22 free fermions in a floor plan of seven rectangles

A · · ·
B C D ·
E · F G

The lettered columns are 1, 2, 2 and 1 wide, and the rows, from the top, 1, 3 and 2 high. Spinless fermions fill the lowest 22 levels λₙ of the continuum −∇² in their union, which has hard walls. Bound each level and the total energy. Which particle numbers close a shell?

Bounds, including those on the gaps between levels, are rounded outwards (lower ones down, upper ones up). Gaps and percentages come from the printed bounds.

With area 24, the Li–Yau bound on the sum is 2π×22²/24 ≥ 126.7. Cutting the region into rectangles, and freeing each side that isn't entirely wall, lowers every level. A rectangle's levels are π² times the sum of (half-waves/length)² along x and y:

piece | size | hard on | levels/π²
A | 1×1 | left, right, top | 1 + (1/2)² = 5/4; too high: 1 + (3/2)² = 13/4
B | 1×3 | left | (1/2)² + 0 = 1/4; (1/2)² + (1/3)² = 13/36; (1/2)² + (2/3)² = 25/36; (1/2)² + 1 = 5/4; too high: (1/2)² + (4/3)² = 73/36
CD | 4×3 | right, top | (1/8)² + (1/6)² = 25/576; (3/8)² + (1/6)² = 97/576; (1/8)² + (1/2)² = 17/64; (3/8)² + (1/2)² = 25/64; (5/8)² + (1/6)² = 241/576; (5/8)² + (1/2)² = 41/64; (1/8)² + (5/6)² = 409/576; (7/8)² + (1/6)² = 457/576; (3/8)² + (5/6)² = 481/576; (7/8)² + (1/2)² = 65/64; (5/8)² + (5/6)² = 625/576; too high: (9/8)² + (1/6)² = 745/576
E | 1×2 | left, right, bottom | 1 + (1/4)² = 17/16; too high: 1 + (3/4)² = 25/16
FG | 3×2 | left, right, bottom | (1/3)² + (1/4)² = 25/144; (2/3)² + (1/4)² = 73/144; (1/3)² + (3/4)² = 97/144; (2/3)² + (3/4)² = 145/144; 1 + (1/4)² = 17/16; too high: 1 + (3/4)² = 25/16

Hard partitions raise every level:

piece | size | levels/π²
A | 1×1 | too high: 1 + 1 = 2
BCD | 5×3 | (1/5)² + (1/3)² = 34/225; (2/5)² + (1/3)² = 61/225; (3/5)² + (1/3)² = 106/225; (1/5)² + (2/3)² = 109/225; (2/5)² + (2/3)² = 136/225; (4/5)² + (1/3)² = 169/225; (3/5)² + (2/3)² = 181/225; (1/5)² + 1 = 26/25; (4/5)² + (2/3)² = 244/225; 1 + (1/3)² = 10/9; (2/5)² + 1 = 29/25; (3/5)² + 1 = 34/25; 1 + (2/3)² = 13/9; (6/5)² + (1/3)² = 349/225; (4/5)² + 1 = 41/25; (1/5)² + (4/3)² = 409/225; too high: (6/5)² + (2/3)² = 424/225
E | 1×2 | 1 + (1/2)² = 5/4; too high: 1 + 1 = 2
FG | 3×2 | (1/3)² + (1/2)² = 13/36; (2/3)² + (1/2)² = 25/36; (1/3)² + 1 = 10/9; 1 + (1/2)² = 5/4; (2/3)² + 1 = 13/9; too high: 1 + 1 = 2

Crouzeix–Raviart levels μₙ on triangles of diameter at most h give 1/λₙ ≤ 1/μₙ + (0.1893h)² (Liu). This proves λ₂₅ ≥ 17.3, which lets the Lehmann–Goerisch method turn 24 piecewise polynomial Ritz functions into lower bounds. Level by level, there are four lower bounds and two upper ones:

n | ≥ cut | ≥ enclosing 6×6 box | ≥ Liu | ≥ Lehmann | ≤ Ritz | ≤ partitioned
1 | 0.42 | 0.54 | 1.38 | 1.38535 | 1.38536 | 1.50
2 | 1.66 | 1.37 | 2.28 | 2.29920 | 2.29922 | 2.68
3 | 1.71 | 1.37 | 2.89 | 2.91421 | 2.91422 | 3.57
4 | 2.46 | 2.19 | 4.32 | 4.35101 | 4.35103 | 4.65
5 | 2.62 | 2.74 | 4.56 | 4.59225 | 4.59227 | 4.79
6 | 3.56 | 2.74 | 5.23 | 5.27592 | 5.27594 | 5.97
7 | 3.85 | 3.56 | 6.37 | 6.42640 | 6.42642 | 6.86
8 | 4.12 | 3.56 | 6.95 | 7.02015 | 7.02018 | 7.42
9 | 5.00 | 4.66 | 7.26 | 7.33066 | 7.33068 | 7.94
10 | 6.32 | 4.66 | 8.25 | 8.33759 | 8.33763 | 10.27
11 | 6.64 | 4.93 | 9.41 | 9.54313 | 9.54319 | 10.71
12 | 6.85 | 5.48 | 9.61 | 9.75343 | 9.75351 | 10.97
13 | 7.00 | 5.48 | 10.22 | 10.34089 | 10.34095 | 10.97
14 | 7.83 | 6.85 | 10.91 | 11.03659 | 11.03665 | 11.45
15 | 8.24 | 6.85 | 11.37 | 11.51285 | 11.51291 | 12.34
16 | 9.93 | 7.12 | 11.51 | 11.65041 | 11.65047 | 12.34
17 | 10.02 | 7.12 | 12.13 | 12.29351 | 12.29360 | 13.43
18 | 10.48 | 7.95 | 12.91 | 13.09859 | 13.09872 | 14.26
19 | 10.48 | 7.95 | 13.12 | 13.30802 | 13.30825 | 14.26
20 | 10.70 | 8.77 | 14.25 | 14.45171 | 14.45196 | 15.31
21 | 12.33 | 9.32 | 14.70 | 14.93705 | 14.93749 | 16.19
22 | 12.33 | 9.32 | 15.07 | 15.30680 | 15.30741 | 17.95

Below, bracketing sums the cut and partitioned columns, and the finer Liu row and the last row sum theirs. The other rows are separate runs. Rows with a polynomial degree use Lehmann–Goerisch and Ritz, on meshes that are plain or graded towards the re-entrant corners. Liu's totals are compared with the last upper bound.

method | size | total ≥ | total ≤ | gap/upper | time
bracketing | 5 and 4 pieces | 144 | 216 | 33% | –
Liu, h = 0.56 | 558 edges | 167.0 | – | 15% | 0.1 s
Liu, h = 0.14 | 9288 edges | 194.7 | – | 1.3% | 1.9 s
degree 2 | 167 functions | no bound, as Ritz value 24 is 18.22 | 207.0 | – | 10 ms
degree 3 | 397 functions | 193.2 | 197.9 | 2.4% | 60 ms
degree 3, graded | 841 functions | 195.8 | 197.6 | 0.91% | 0.1 s
degree 5, graded | 3671 functions | 197.1657 | 197.1681 | 0.0012% | 0.4 s

With λ₂₃ ≥ 16.27083, the lower bounds' mean spacing is 0.677. The widest proved gaps follow three particles (at least 1.43, or 2.1 spacings), ten particles (at least 1.20, or 1.8 spacings) and six particles (at least 1.15, or 1.7 spacings). Even the narrowest, after 15 particles, is at least 0.13, so all 22 levels are simple.